The transverse-field Ising model on a tetrakis hexahedron, at Γ = 4

With Pauli matrices on 14 sites, H = C − Γ Σ Xᵢ and C = Σ J ZᵢZⱼ over 36 bonds:
J = −1 on the path 1–2–…–14, 1–4, 1–6, 1–7, 2–4, 2–7, 2–12, 2–13, 3–10, 3–12, 4–6, 4–10, 5–9, 5–10, 6–8, 6–9, 7–13, 7–14, 8–14, 9–11, 9–14, 10–12, 11–14, 12–14
Bound the lowest energy E₀.

Bounds are rounded outwards (lower ones down, upper ones up), and the values g(b) are rounded down before they are summed. Errors come from the printed bounds.

C is least, −36, in 2 configurations, such as all up. So −36 − 14×4 = −92 ≤ E₀ ≤ −56, the energy with every X = 1. Give each site half of its bonds' energy, of size at most ½Σ|J|. Xᵢ anticommutes with that, so E₀ ≥ −6×√(4² + 2²) − 8×√(4² + 3²) ≥ −66.833.

No off-diagonal element is positive, so E₀ ≥ min Hψ/ψ over configurations, for any ψ > 0 (Barta). Take ψ = r^(C/2) with r = 0.873. If flipping site i raises C by 2bᵢ, then Hψ/ψ = Σ g(bᵢ) with g(b) = −b/2 − 4×0.873ᵇ, which is at least −4.771 at b = 6, −4.324 at 4, −4.049 at 2, −4 at 0, −4.249 at −2, −4.887 at −4, −6.036 at −6. The worst configuration at each value of C:
C | configurations | down spins of the worst | Hψ/ψ
−36 | 2 | {} | 8g(6) + 6g(4) ≥ −64.112
−28 | 12 | {1} | 4g(6) + 9g(4) + g(−4) ≥ −62.887
−24 | 16 | {2} | 4g(6) + 6g(4) + 3g(2) + g(−6) ≥ −63.211
−20 | 78 | {1,3} | 2g(6) + 8g(4) + 2g(2) + 2g(−4) ≥ −62.006
−16 | 192 | {2,5} | g(6) + 7g(4) + 4g(2) + g(−4) + g(−6) ≥ −62.158
−12 | 744 | {2,6} | 2g(6) + 3g(4) + 6g(2) + g(0) + 2g(−6) ≥ −62.88
−8 | 1440 | {3,5,7} | 4g(4) + 7g(2) + 2g(−4) + g(−6) ≥ −61.449
−4 | 2910 | {3,7,9} | 2g(4) + 8g(2) + g(0) + g(−4) + 2g(−6) ≥ −61.999
0 | 4160 | {4,7,9} | g(6) + 6g(2) + 4g(0) + 3g(−6) ≥ −63.173
4 | 4620 | {3,4,7,9} | g(4) + 3g(2) + 6g(0) + g(−2) + g(−4) + 2g(−6) ≥ −61.679
8 | 1872 | {3,4,7,9,11} | 2g(2) + 6g(0) + 3g(−2) + 2g(−4) + g(−6) ≥ −60.655
12 | 338 | {4,7,9,12} | 10g(0) + 4g(−6) ≥ −64.144
So Barta's bound is E₀ ≥ −64.144.

The eigenvector certifies −59.62951 ≤ E₀ ≤ −59.62950. It has mean X ≈ 0.87, and weight ≈ 0.043 on the 2 minima of C. Optimized Barta and Rayleigh bounds, with sizes counted after symmetry, and errors from that upper end relative to the 3.6295 that it gains below −56:
  log ψ ∝ C (1 parameter): −64.121 (124%) and −59.338 (8.0%)
  a weight per bond (2 parameters): −63.682 (112%) and −59.342 (7.9%)
  + ZᵢZⱼ at distance 2 (5 parameters): −61.645 (56%) and −59.598 (0.87%)
  + all ZᵢZⱼ (7 parameters): −60.610 (27%) and −59.606 (0.65%)
  + any function of each bᵢ (13 parameters): −59.998 (10%) and −59.6251 (0.12%)
Minimizing ⟨H⟩ subject only to ⟨O†O⟩ ≥ 0 needs no enumeration. It gives −60.172 (15%; 23 moments) with O spanned by 1 and single Paulis, −60.172 (15%; 52 moments) with bond ZZ too and −59.689 (1.6%; 354 moments, 2 s) with all bond strings.

The two simple lower bounds at other fields, each retuned:
Γ | anticommutation ≥ | r | Barta ≥ | E₀ ≤
0.25 | −36.18 | 0.53 | −36.17 | −36.08
1 | −38.72 | 0.6811 | −38.09 | −37.41
3 | −55.58 | 0.8365 | −53.04 | −48.89
10 | −144.72 | 0.9486 | −142.90 | −141.01